He₂³⁺ at a bond length of 2, lowest πu state: finding a lower bound with a short, complete proof

An electron moves around two fixed nuclei on the z axis: A, of charge 2, at z = −1, and B, of charge 2, at z = 1. Its distances are a from A and b from B. E is the lowest level with angular momentum 1 about the z axis. In atomic units, without the constant Coulomb energy between A and B,
  H = −∇²/2 + V, with V = −2/a − 2/b.
A large variational calculation gives a computed E, which guides the searches but is not used in the proofs. The task is to prove a lower bound without a basis set, and to find an upper bound.

The configurations are |a − b| ≤ 2 ≤ a + b. Let c = (a² + b² − 4)/(2ab), the cosine of the angle between the directions to A and B. The lowest state is unique and has no nodes beyond those that its symmetry forces, so it is χ times a function of a and b that is symmetric in a and b, where χ = x + iy. As ∇²χ = 0, ∇²(χf) = χΔf, where Δf = ∇²f + 2∇χ·∇f/χ. Then
  |∇a|² = 1, |∇b|² = 1, ∇a·∇b = c, Δa = 4/a, Δb = 4/b.

The local energy of φ = χ exp(−S) is
  W = Hφ/φ = V + ΔS/2 − |∇S|²/2.
For any state ψ of this form, integration by parts gives ⟨ψ|H − W|ψ⟩ = ∫|∇ψ − ψ∇φ/φ|²/2 ≥ 0, so E ≥ inf W (Barta's inequality). Here S must be finite inside the region. It may have cusps, but no kink across a surface, which would add a delta function to W. To be checked by hand, the proof must be short, so allow at most 30 terms in the numerator of W minus a constant, as one fraction in a and b. Limits are for ε → 0⁺. Proved bounds are rounded outwards, the window comes from the printed bounds, and its percentage is rounded up.

A beam search adds simple terms to S one at a time, within that limit, with constants sized from the variational calculation. At each step it keeps up to three forms of S, judged by their gap to the computed E and the length of the numerator, and in all it tries about 40. The steps below retrace the winning form, and show in hindsight that all but the last fall short of the final bound. Each new term is compared with others that are picked afterwards, from those that do clearly worse, or from the best few of those that are too long for the search.

Start with S = α(a + b), for which
  W = 2(α − 1)/a + 2(α − 1)/b − α² − α²c.
A search over simple configurations finds a few that bound inf W from above.
  At a = 2 + ε, b = ε (at B), εW tends to C₁ = 2α − 2, which must not be negative.
  At a = 3, b = 1 (on the axis, on the side of B), W is W₁ = −2α² + 8α/3 − 8/3.
So inf W ≤ W₁ + C₁ = −2α² + 14α/3 − 14/3 = −35/18 − (6α − 7)²/18. Whatever the coefficients, that is at most −1.94.

Some candidates for a term βf, with all the coefficients optimized (computed):
  f | terms in the numerator | best β | inf W
  ln(2 + (a − b)²) | 28 | −0.33 | −1.53
  ln(a + b) | 15 | no gain (meaning under about 1% of what is left to gain)
  (a − b)² | 11 | −0.076 | −1.43
  ab/(10 + ab) | 32 | 3.5 | −1.61
The winning form has f = (a − b)², for which Δf = 20 − 8a/b − 8b/a − 4c, so that S = α(a + b) + β(a − b)² and
  W = 2(α − 1)/a + 4β(a − b)/a + 2(α − 1)/b − 4β(a − b)/b + 2β − 2βc − (α + 2β(a − b))²/2 − (α − 2β(a − b))²/2 − c(α + 2β(a − b))(α − 2β(a − b)).
A search over simple configurations finds a few that bound inf W from above.
  At a = 2.5, b = 1.5 (on the side of B), W is W₁ = −8α²/5 − 8β²/5 + 32α/15 − 4β/15 − 32/15.
  At a = 2, b = 1 (on the side of B), W is W₂ = −5α²/4 − 3β² + 3α − β/2 − 3.
So inf W ≤ 3W₁/4 + W₂/4 = −121α²/80 − 39β²/20 + 47α/20 − 13β/40 − 47/20, which is concave. Whatever the coefficients, that is at most −1.423.

Some candidates for a term γf, with all the coefficients optimized (computed):
  f | terms in the numerator | best γ | inf W
  (a − b)⁴ | 27 | 0.00079 | −1.4260
  ln(20 + a² + b²) | 37 | 0.69 | −1.4106
  ln(10 + ab) | 29 | 0.68 | −1.4110
  ln(a + b) | 22 | −0.17 | −1.4106
  ln(2 + a + b) | 21 | −0.43 | −1.4087
The winning form has f = ln(2 + a + b), for which Δf = (2 + 3a + 3b)/(ab(2 + a + b)), so that S = α(a + b) + β(a − b)² + γ ln(2 + a + b).
The optimum has α ≈ 0.839, β ≈ −0.0751 and γ ≈ −0.432. To leave room to round the coefficients, aim for E ≥ −1.409. No short proof of that is found, nor of E ≥ −1.41, so settle for E ≥ −1.413.

Round the coefficients to fractions one at a time, optimizing the rest again. Repeat with larger denominators, and keep the shortest proof found. With S = 21(a + b)/25 − 3(a − b)²/40 − 43 ln(2 + a + b)/100,
  ∂S/∂a = 21/25 − 3(a − b)/20 − 43/(100(2 + a + b)) = (125 + 54a + 114b − 15a² + 15b²)/(100(2 + a + b))
  ∂S/∂b = 21/25 + 3(a − b)/20 − 43/(100(2 + a + b)) = (125 + 114a + 54b + 15a² − 15b²)/(100(2 + a + b))
  ΔS = 84/(25a) − 3(a − b)/(5a) + 84/(25b) + 3(a − b)/(5b) + 3(c − 1)/10 − 43/(25a(2 + a + b)) − 43/(25b(2 + a + b)) + 43(1 + c)/(50(2 + a + b)²)
Multiply W + 1.413 by D = 20000ab(2 + a + b)², which is positive, one part at a time:
  D(V + 1.413) = −160000a − 160000b − 160000a² − 206960ab − 160000b² − 40000a³ − 6960a²b − 6960ab² − 40000b³ + 28260a³b + 56520a²b² + 28260ab³
  DΔS/2 = −41200 + 76000a + 76000b + 145500a² + 171000ab + 145500b² + 63600a³ + 70800a²b + 70800ab² + 63600b³ + 7500a⁴ − 15000a²b² + 7500b⁴
  D|∇S|²/2 = ab(125 + 54a + 114b − 15a² + 15b²)² + (125 + 114a + 54b + 15a² − 15b²)(125 + 54a + 114b − 15a² + 15b²)(−4 + a² + b²) + ab(125 + 114a + 54b + 15a² − 15b²)²
    = −62500 − 84000a − 84000b − 8999a² − 32398ab − 8999b² + 24600a³ + 59400a²b + 59400ab² + 24600b³ + 7056a⁴ + 31824a³b + 35136a²b² + 31824ab³ + 7056b⁴ − 900a⁵ + 2700a⁴b − 1800a³b² − 1800a²b³ + 2700ab⁴ − 900b⁵ − 225a⁶ + 450a⁵b + 225a⁴b² − 900a³b³ + 225a²b⁴ + 450ab⁵ − 225b⁶
  N = D(W + 1.413) = 21300 − 5501a² − 3562ab − 5501b² − 1000a³ + 4440a²b + 4440ab² − 1000b³ + 444a⁴ − 3564a³b + 6384a²b² − 3564ab³ + 444b⁴ + 900a⁵ − 2700a⁴b + 1800a³b² + 1800a²b³ − 2700ab⁴ + 900b⁵ + 225a⁶ − 450a⁵b − 225a⁴b² + 900a³b³ − 225a²b⁴ − 450ab⁵ + 225b⁶
Take out squares, and factors that can't be negative in any configuration:
  N = 9(1 − a² + 2ab − b²)²(99 + 100a + 100b + 25a² + 50ab + 25b²) + 4(300 + 43a + 43b)(4 − a − b)² + 628(3 − a − b)²(a + b) + 1209 + 296a + 296b + 312ab + 240a²b + 240ab² + 3a⁴ + 138a²b² + 3b⁴
In the final forms, every term is a product of squares and of factors that are nonnegative in the allowed ranges, so W ≥ −1.413 everywhere, and E ≥ −1.413.

For an upper bound, try ψ = χP exp(−S), with S = α(a + b) and P a polynomial. With the parameters optimized (computed), a constant polynomial gives −1.39664.
For one more term in it, eight candidates are tried. The best, and a few of those that do clearly worse, would give:
  (a − b)²: −1.40297
  a² + b²: −1.40178
  a + b: −1.39696
  (a + b)²: −1.39691
Keep (a − b)².

Take S = 10(a + b)/13 and P = 11 + (a − b)². By the variational principle E ≤ ⟨WP² + |∇P|²/2⟩/⟨P²⟩, where ⟨X⟩ is the mean of X with weight |χ|² exp(−2S). Here
  W = V + ΔS/2 − |∇S|²/2 = −6/(13a) − 6/(13b) − 100(1 + c)/169
  P² = 121 + 22a² − 44ab + 22b² + a⁴ − 4a³b + 6a²b² − 4ab³ + b⁴
  |∇P|²/2 = 4a² − 8ab + 4b² − 4a²c + 8abc − 4b²c
Put a = λ + μ and b = λ − μ. The volume element times |χ|² is proportional to (1 − μ²)(λ² − 1)(λ² − μ²), with μ from −1 to 1 and λ from 1 to ∞. Every integrand is then a polynomial times exp(−kλ), and the integrals Aₙ of λⁿ exp(−kλ) obey Aₙ = A₀ + nAₙ₋₁/k.
With the exact means, ⟨P²⟩ ≈ 138.4919 and ⟨WP² + |∇P|²/2⟩ ≈ −194.2866, which proves E ≤ −1.40287.

Together, −1.413 ≤ E ≤ −1.40287, a window of 0.01013. The continuum for this symmetry starts at 0, so the state is bound, and the window is at most 0.73% of its binding energy.